Testing the pair occupations of four fermion modes

Let pᵢ = ⟨nᵢ⟩ and pᵢⱼ = ⟨nᵢnⱼ⟩, in percent. Does any state, with any mixture of particle numbers, have these values?
  (a) p₁ = 40, p₂ = 50, p₃ = 30, p₄ = 25, p₁₂ = 35, p₁₃ = 15, p₁₄ = 5, p₂₃ = 25, p₂₄ = 20, p₃₄ = 5
  (b) p₁ = 35, p₂ = 55, p₃ = 45, p₄ = 60, p₁₂ = 20, p₁₃ = 20, p₁₄ = 15, p₂₃ = 10, p₂₄ = 20, p₃₄ = 20
  (c) p₁ = 56, p₂ = 52, p₃ = 56, p₄ = 56, p₁₂ = 16, p₁₃ = 22, p₁₄ = 30, p₂₃ = 22, p₂₄ = 30, p₃₄ = 30
  (d) p₁ = 55, p₂ = 55, p₃ = 55, p₄ = 50, p₁₂ = 30, p₁₃ = 30, p₁₄ = 30, p₂₃ = 10, p₂₄ = 25, p₃₄ = 15

(a) A two-body density matrix must obey the N-representability conditions D, G and Q. Their diagonal parts say that a pair's four outcomes have nonnegative probabilities, pᵢⱼ, pᵢ − pᵢⱼ, pⱼ − pᵢⱼ and 100 − pᵢ − pⱼ + pᵢⱼ:
modes | both | first only | second only | neither
1 2 | 35 | 5 | 15 | 45
1 3 | 15 | 25 | 15 | 45
1 4 | 5 | 35 | 20 | 40
2 3 | 25 | 25 | 5 | 45
2 4 | 20 | 30 | 5 | 45
3 4 | 5 | 25 | 20 | 50
For three modes, the unknown ⟨nᵢnⱼnₖ⟩ cancels between opposite outcomes. All three agree with probability 100 − pᵢ − pⱼ − pₖ + pᵢⱼ + pᵢₖ + pⱼₖ (the T1 condition), and i alone differs with pᵢ − pᵢⱼ − pᵢₖ + pⱼₖ (T2):
modes | agree | each alone differs
1 2 3 | 55 | 15, 5, 25
1 2 4 | 45 | 20, 0, 35
1 3 4 | 30 | 25, 15, 30
2 3 4 | 45 | 10, 20, 25

All pass. But X = n₁ − n₂ + n₃ + n₄ is a whole number, so X(X − 1)/2 ≥ 0. As n² = n, its mean in percent would be
  p₂ − p₁₂ + p₁₃ + p₁₄ − p₂₃ − p₂₄ + p₃₄ = 50 − 35 + 15 + 5 − 25 − 20 + 5 = −5,
so no state has these values.

(b) For pairs:
modes | both | first only | second only | neither
1 2 | 20 | 15 | 35 | 30
1 3 | 20 | 15 | 25 | 40
1 4 | 15 | 20 | 45 | 20
2 3 | 10 | 45 | 35 | 10
2 4 | 20 | 35 | 40 | 5
3 4 | 20 | 25 | 40 | 15
For triples:
modes | agree | each alone differs
1 2 3 | 15 | 5, 45, 35
1 2 4 | 5 | 20, 30, 45
1 3 4 | 15 | 20, 20, 45
2 3 4 | −10 | 45, 35, 30

The negative entry for modes 2, 3 and 4 rules them out. In another form, X = n₂ + n₃ + n₄ − 1 is a whole number, so X(X − 1)/2 ≥ 0. Its mean in percent would be
  100 − p₂ − p₃ − p₄ + p₂₃ + p₂₄ + p₃₄ = 100 − 55 − 45 − 60 + 10 + 20 + 20 = −10,
so no state has these values.

(c) For pairs:
modes | both | first only | second only | neither
1 2 | 16 | 40 | 36 | 8
1 3 | 22 | 34 | 34 | 10
1 4 | 30 | 26 | 26 | 18
2 3 | 22 | 30 | 34 | 14
2 4 | 30 | 22 | 26 | 22
3 4 | 30 | 26 | 26 | 18
For triples:
modes | agree | each alone differs
1 2 3 | −4 | 40, 36, 28
1 2 4 | 12 | 40, 36, 12
1 3 4 | 14 | 34, 34, 18
2 3 4 | 18 | 30, 34, 18

The negative entry for modes 1, 2 and 3 rules them out. In another form, X = n₁ + n₂ + n₃ − 1 is a whole number, so X(X − 1)/2 ≥ 0. Its mean in percent would be
  100 − p₁ − p₂ − p₃ + p₁₂ + p₁₃ + p₂₃ = 100 − 56 − 52 − 56 + 16 + 22 + 22 = −4,
so no state has these values.

(d) For pairs:
modes | both | first only | second only | neither
1 2 | 30 | 25 | 25 | 20
1 3 | 30 | 25 | 25 | 20
1 4 | 30 | 25 | 20 | 25
2 3 | 10 | 45 | 45 | 0
2 4 | 25 | 30 | 25 | 20
3 4 | 15 | 40 | 35 | 10
For triples:
modes | agree | each alone differs
1 2 3 | 5 | 5, 45, 45
1 2 4 | 25 | 20, 30, 25
1 3 4 | 15 | 10, 40, 35
2 3 4 | −10 | 35, 55, 20

The negative entry for modes 2, 3 and 4 rules them out. In another form, X = n₂ + n₃ + n₄ − 1 is a whole number, so X(X − 1)/2 ≥ 0. Its mean in percent would be
  100 − p₂ − p₃ − p₄ + p₂₃ + p₂₄ + p₃₄ = 100 − 55 − 55 − 50 + 10 + 25 + 15 = −10,
so no state has these values.